Ground-state bootstrap of three planar rotors with ferromagnetic coupling

The angles φⱼ have period 2π, and nⱼ = −i ∂/∂φⱼ has no cut-off. H = n₁² + n₂² + 2n₃² + V, with
  V = 2 cos φ₁ + cos φ₂ − 4 cos(φ₁ − φ₂) − 4 cos(φ₂ − φ₃).
Bound the ground energy E₀ on both sides.

Bounds, including derived ones, are rounded outwards (lower ones down, upper ones up). Gaps and growth factors come from the printed numbers.

The ground state is invariant under (φ₁, φ₂, φ₃) → (−φ₁, −φ₂, −φ₃). For an angle θ, write i[H, θ] = 2κm with [θ, m] = i, and V′ = i[m, V]. The stationarity of m sin tθ is the recursion 2κt⟨m cos tθ m⟩ = ⟨V′ sin tθ⟩ − ½κt³⟨cos tθ⟩. For instance, at t = 1:
  θ = φ₁: κ = 1, m = n₁, V′ = −2 sin φ₁ + 4 sin(φ₁ − φ₂)
    ⟨m cos θ m⟩ = −0.5 − 0.25⟨cos φ₁⟩ + ⟨cos φ₂⟩ + 0.5⟨cos 2φ₁⟩ − ⟨cos(2φ₁ − φ₂)⟩
  θ = φ₁ − φ₂: κ = 2, m = 0.5n₁ − 0.5n₂, V′ = −sin φ₁ + 0.5 sin φ₂ + 4 sin(φ₁ − φ₂) − 2 sin(φ₂ − φ₃)
    ⟨m cos θ m⟩ = (8 − ⟨cos φ₁⟩ − 2⟨cos φ₂⟩ + 4⟨cos(φ₁ − φ₃)⟩ − 4⟨cos(φ₁ − φ₂)⟩ + 2⟨cos(2φ₁ − φ₂)⟩ + ⟨cos(φ₁ − 2φ₂)⟩ − 8⟨cos(2φ₁ − 2φ₂)⟩ − 4⟨cos(φ₁ − 2φ₂ + φ₃)⟩)/16
  θ = φ₂: κ = 1, m = n₂, V′ = −sin φ₂ − 4 sin(φ₁ − φ₂) + 4 sin(φ₂ − φ₃)
    ⟨m cos θ m⟩ = −0.25 + ⟨cos φ₁⟩ − 0.25⟨cos φ₂⟩ + ⟨cos φ₃⟩ + 0.25⟨cos 2φ₂⟩ − ⟨cos(φ₁ − 2φ₂)⟩ − ⟨cos(2φ₂ − φ₃)⟩

For a real periodic F, H is the local energy ε = (H exp F)/exp F plus a positive form in the operators ∂ⱼ − ∂ⱼF. Take
  F = −0.9 cos φ₁ − 0.5 cos φ₂ + 0.5 cos(φ₁ − φ₂) + 0.6 cos(φ₂ − φ₃)
  ∂₁F = 0.9 sin φ₁ − 0.5 sin(φ₁ − φ₂)
  ∂₂F = 0.5 sin φ₂ + 0.5 sin(φ₁ − φ₂) − 0.6 sin(φ₂ − φ₃)
  ∂₃F = 0.6 sin(φ₂ − φ₃)
  ε = −1.32 + 1.35 cos φ₁ + 0.95 cos φ₂ + 0.3 cos φ₃ + 0.405 cos 2φ₁ − 0.3 cos(φ₁ − φ₃) − 3 cos(φ₁ − φ₂) + 0.125 cos 2φ₂ − 2.2 cos(φ₂ − φ₃) − 0.45 cos(2φ₁ − φ₂) − 0.25 cos(φ₁ − 2φ₂) − 0.3 cos(2φ₂ − φ₃) + 0.25 cos(2φ₁ − 2φ₂) + 0.3 cos(φ₁ − 2φ₂ + φ₃) + 0.54 cos(2φ₂ − 2φ₃)
A sum of squares proves ε ≥ −7.1, so E₀ ≥ −7.1.

At level L, an operator O combines products of up to L of V's exponentials, and of up to L − 1 with one nⱼ. Every state has ⟨O†O⟩ ≥ 0, and the ground state is stationary and has ⟨O†[H, O]⟩ ≥ 0 too. The least and greatest ⟨H⟩ that they allow bound E₀, by exactly checked semidefinite duals. The gap is from the lower bound to the best trial energy, relative to the zero-point energy, E₀ − min V ≈ 4.96.

L | operators | lower, from ⟨O†O⟩ alone | lower | upper | gap | seconds
1 | 12 | −6.58 | −6.46 | none | 0.084 | 0.1
2 | 62 | −6.088 | −6.055 | −4.84 | 0.0026 | 5

Trial states give E₀ ≤ −5.62 (a product state) and E₀ ≤ −6.042 (all |nⱼ| ≤ 9). With constraints left out at level 2:

restriction | lower | distance from the best trial energy grows by
only multiples of one term's angle | −6.059 | ×1.3
no product of two exponentials | −6.104 | ×4.8
no new operator uses φ₁ − φ₂ | −6.062 | ×1.5
no new operator uses φ₂ | −6.062 | ×1.5
no new operator uses φ₂ − φ₃ | −6.25 | ×16

The constraints bound other means too. The last two columns are uncertified.

mean of | certified at level 2, with ⟨H⟩ ≤ the trial energy | an optimum of ⟨O†O⟩ ≥ 0 at level 1 | product state
cos(φ₁ − φ₂) | [0.7709, 0.7772] | 0.78 | 0.74
cos(φ₂ − φ₃) | [0.680, 0.706] | 0.71 | 0.63
cos φ₁ | [−0.8108, −0.8025] | −0.81 | −0.85
cos φ₂ | [−0.8026, −0.7927] | −0.80 | −0.87
n₁² | [0.704, 0.722] | 0.59 | 0.76
n₁n₂ | [−0.271, −0.258] | −0.23 | 0 within 10⁻⁴
n₃² | [0.342, 0.388] | 0.28 | 0.38

O = −0.7 sin φ₁ − sin φ₂ − 0.1 sin(φ₁ − φ₂) − 0.3 sin(φ₂ − φ₃) has zero mean, ⟨O[H, O]⟩ ≤ 0.914 and ⟨O²⟩ ≥ 0.574, so E₁ − E₀ ≤ 1.593 (diagonalization gives 1.339). Second-order perturbation theory gives −9.17, which is provably too low. The harmonic approximation min V + ½Σω, with min V ≈ −11 and ω ≈ 1.48, 3.66, 5.51, gives −5.675, which is provably too high.